Ground-state bootstrap of a chain of quartic oscillators

On the whole of ℝ³, with ħ = 1, H = 0.5p_x² + p_y² + 0.5p_z² + V and
  V = (x⁴ + y⁴ + z⁴) + [(x − y)⁴ + (y − z)⁴].
Bound the ground energy E₀ on both sides.

Bounds, including derived ones, are rounded outwards (lower ones down, upper ones up). Widths, growth factors and percentages come from the printed numbers, and keep two significant digits.

Expanded, V = 2x⁴ − 4x³y + 6x²y² − 4xy³ + 3y⁴ − 4y³z + 6y²z² − 4yz³ + 2z⁴. The ground state is invariant under (x, y, z) → (−x, −y, −z) and (x, z) → (z, x). The partial derivatives of V are
  V_x = 8x³ − 12x²y + 12xy² − 4y³
  V_y = −4x³ + 12x²y − 12xy² + 12y³ − 12y²z + 12yz² − 4z³
  V_z = −4y³ + 12y²z − 12yz² + 8z³
Stationarity, ⟨[H, O]⟩ = 0, gives
  O = xp_x: ⟨p_x²⟩ = 8⟨x⁴⟩ − 12⟨x³y⟩ + 12⟨x²y²⟩ − 4⟨xy³⟩
  O = yp_y: ⟨p_y²⟩ = −2⟨x³y⟩ + 6⟨x²y²⟩ − 6⟨xy³⟩ + 6⟨y⁴⟩ − 6⟨y³z⟩ + 6⟨y²z²⟩ − 2⟨yz³⟩
  O = 2xp_y − yp_x: −8⟨x⁴⟩ + 16⟨x³y⟩ − 12⟨x²y²⟩ + 12⟨xy³⟩ − 24⟨xy²z⟩ + 24⟨xyz²⟩ − 8⟨xz³⟩ + 4⟨y⁴⟩ = 0
  O = 0.5yp_z − zp_y: 4⟨x³z⟩ − 12⟨x²yz⟩ + 12⟨xy²z⟩ − 2⟨y⁴⟩ − 6⟨y³z⟩ + 6⟨y²z²⟩ − 8⟨yz³⟩ + 4⟨z⁴⟩ = 0
So E₀ = ⟨ε⟩, with ε = 6x⁴ − 12x³y + 18x²y² − 12xy³ + 9y⁴ − 12y³z + 18y²z² − 12yz³ + 6z⁴.

Every state has ⟨O†O⟩ ≥ 0, and the ground state also has ⟨O†[H, O]⟩ ≥ 0, as O cannot lower its energy. For O = ∂_x + W, with a polynomial W, these are ⟨P⟩ ≥ 0 and ⟨N⟩ ≥ 0, where
  P = xV_x + W² − W_x, N = ½V_xx − 2WV_x + 0.5W_x² + W_y² + 0.5W_z², and likewise in the other variables, with their own ⟨p²⟩ from above as the first term of P.

From below:
  O = ∂_x + 1.9x − 0.4y − 0.1z: P₁ = 8x⁴ − 12x³y + 12x²y² − 4xy³ + 3.61x² − 1.52xy − 0.38xz + 0.16y² + 0.08yz + 0.01z² − 1.9
  O = ∂_y − 0.4x + 1.8y − 0.4z: P₂ = −2x³y + 6x²y² − 6xy³ + 6y⁴ − 6y³z + 6y²z² − 2yz³ + 0.16x² − 1.44xy + 0.32xz + 3.24y² − 1.44yz + 0.16z² − 1.8
  O = ∂_z − 0.1x − 0.4y + 1.9z: P₃ = −4y³z + 12y²z² − 12yz³ + 8z⁴ + 0.01x² + 0.08xy − 0.38xz + 0.16y² − 1.52yz + 3.61z² − 1.9
  ε − 0.5P₁ − P₂ − 0.5P₃ = 2x⁴ − 4x³y + 6x²y² − 4xy³ + 3y⁴ − 4y³z + 6y²z² − 4yz³ + 2z⁴ − 1.97x² + 2.16xy + 0.06xz − 3.4y² + 2.16yz − 1.97z² + 3.7
This equals 2.66 + vᵀGv, where the positive pivots of G's Gaussian elimination show that it is a sum of squares:
  v = (z², yz, y², xz, xy, x², 1), G = [2, −2, 1.63, 0, −0.068, −0.042, −0.985; −2, 2.74, −2, 0.068, 0.092, −0.068, 1.08; 1.63, −2, 3, −0.092, −2, 1.63, −1.7; 0, 0.068, −0.092, 0.084, 0.068, 0, 0.03; −0.068, 0.092, −2, 0.068, 2.74, −2, 1.08; −0.042, −0.068, 1.63, 0, −2, 2, −0.985; −0.985, 1.08, −1.7, 0.03, 1.08, −0.985, 1.04], pivots ≈ 2.0, 0.74, 1.5, 0.075, 0.22, 0.12, 0.030
Hence E₀ ≥ 2.66.

From above:
  O = ∂_x + 3.43x − 0.43y + 0.055z: N₄ = −54.88x⁴ + 89.2x³y − 0.88x³z − 92.64x²y² + 1.32x²yz + 37.76xy³ − 1.32xy²z − 3.44y⁴ + 0.44y³z + 12x² − 12xy + 6y² + 6.0688625
  O = ∂_y − 0.43x + 3.05y − 0.43z: N₅ = −3.44x⁴ + 34.72x³y − 3.44x³z − 83.52x²y² + 10.32x²yz + 83.52xy³ − 20.64xy²z + 10.32xyz² − 3.44xz³ − 73.2y⁴ + 83.52y³z − 83.52y²z² + 34.72yz³ − 3.44z⁴ + 6x² − 12xy + 18y² − 12yz + 6z² + 9.4874
  O = ∂_z + 0.055x − 0.43y + 3.43z: N₆ = 0.44xy³ − 1.32xy²z + 1.32xyz² − 0.88xz³ − 3.44y⁴ + 37.76y³z − 92.64y²z² + 89.2yz³ − 54.88z⁴ + 6y² − 12yz + 12z² + 6.0688625
  −ε − 0.16N₄ − 0.18N₅ − 0.16N₆ = 3.4x⁴ − 8.5216x³y + 0.76x³z + 11.856x²y² − 2.0688x²yz − 9.1456xy³ + 4.1376xy²z − 2.0688xyz² + 0.76xz³ + 5.2768y⁴ − 9.1456y³z + 11.856y²z² − 8.5216yz³ + 3.4z⁴ − 3x² + 4.08xy − 5.16y² + 4.08yz − 3z² − 3.649768
This equals −5.47 + vᵀGv:
  v = (z², yz, y², xz, xy, x², 1), G = [3.4, −4.2608, 2.4, 0.38, −0.1, −0.4, −1.5; −4.2608, 7.056, −4.5728, −0.9344, 1.5, −0.1, 2.04; 2.4, −4.5728, 5.2768, 0.5688, −4.5728, 2.4, −2.58; 0.38, −0.9344, 0.5688, 0.8, −0.9344, 0.38, 0; −0.1, 1.5, −4.5728, −0.9344, 7.056, −4.2608, 2.04; −0.4, −0.1, 2.4, 0.38, −4.2608, 3.4, −1.5; −1.5, 2.04, −2.58, 0, 2.04, −1.5, 1.820232], pivots ≈ 3.4, 1.7, 2.2, 0.63, 0.20, 0.71, 0.033
Hence E₀ ≤ 5.47.

Give weight 1 to x, y and z and weight 2 to each momentum. Both conditions, for all O up to a total weight, and stationarity, for products of two such O, form a semidefinite program in the moments. Its least and greatest ⟨H⟩ bound E₀, and its duals are checked exactly. The width between the bounds is relative to the zero-point energy, E₀ − min V ≈ 3.51.

constraints | free moments | lower | upper | width | seconds
⟨V⟩ with position moments only | 13 | 0 | none | — | 0.04
weight 2, without ⟨O†[H, O]⟩ ≥ 0 | 12 | 2.71 | none | — | 0.04
weight 2 (13 operators) | 12 | 2.71 | 4.69 | 0.56 | 0.07
weight 3 (32 operators) | 32 | 3.5062 | 3.596 | 0.026 | 0.2
weight 4 (71 operators) | 65 | 3.512481 | 3.51321 | 2.1×10⁻⁴ | 0.8
weight 5 (140 operators) | 129 | 3.51250962 | 3.5125111 | 4.2×10⁻⁷ | 7
weight 6 (259 operators) | 225 | 3.51250970 | 3.51250972 | 5.7×10⁻⁹ | 73

Trial states give E₀ ≤ 3.79 (Hartree product) and E₀ ≤ 3.51250971 (24 oscillator states a variable). The bootstrap's upper bound passes the first at weight 3.

With constraints left out at weight 4, each bound's distance from the opposite end of the best interval, [3.51250970, 3.51250971], grows by the factor in brackets:

restriction | lower | upper
no product of two momenta | 3.51222 (×10) | 3.51338 (×1.2)
no O above weight 2 mixes variables | 3.421 (×3200) | 3.70 (×270)
no O above weight 2 mixes three variables | 3.512444 (×2.3) | 3.51347 (×1.4)
⟨O†[H, O]⟩ ≥ 0 only to weight 3, stationarity kept | 3.5062 (×220) | 3.596 (×120)
⟨O†O⟩ only to weight 3 | 3.5081 (×150) | 3.535 (×32)

The same constraints bound other means. The further columns are uncertified.

mean of | certified at weight 4 | a loose optimum at weight 2, without ⟨O†[H, O]⟩ ≥ 0 | Hartree product state
x² | [0.22726, 0.22747] | 0.2846 | 0.19
y² | [0.25837, 0.25871] | 0.32 | 0.21
xy | [0.06559, 0.06577] | 0.070 | 0 within 10⁻⁴
xz | [0.02880, 0.02899] | 0.028 | 0 within 10⁻⁴
x⁴ | [0.14439, 0.14458] | 0.1049 | 0.10
p_x² | [1.20906, 1.20943] | 0.93 | 1.31

The loose optimum has ⟨x⁴⟩/⟨x²⟩² = 1.30, while the true ratio is in [2.790, 2.800]. O = x + 0.42y + z − 0.06x³ − 0.03x²y − 0.02x²z − 0.02xz² − 0.03yz² − 0.06z³ has zero mean, ⟨O[H, O]⟩ ≤ 1.071 and ⟨O²⟩ ≥ 0.6099, so E₁ − E₀ ≤ 1.757 (diagonalization gives 1.753). A Gaussian with variances 0.19, 0.2 and 0.19 gives E₀ ≤ 3.815, above the best upper bound by 8.6% of the zero-point energy.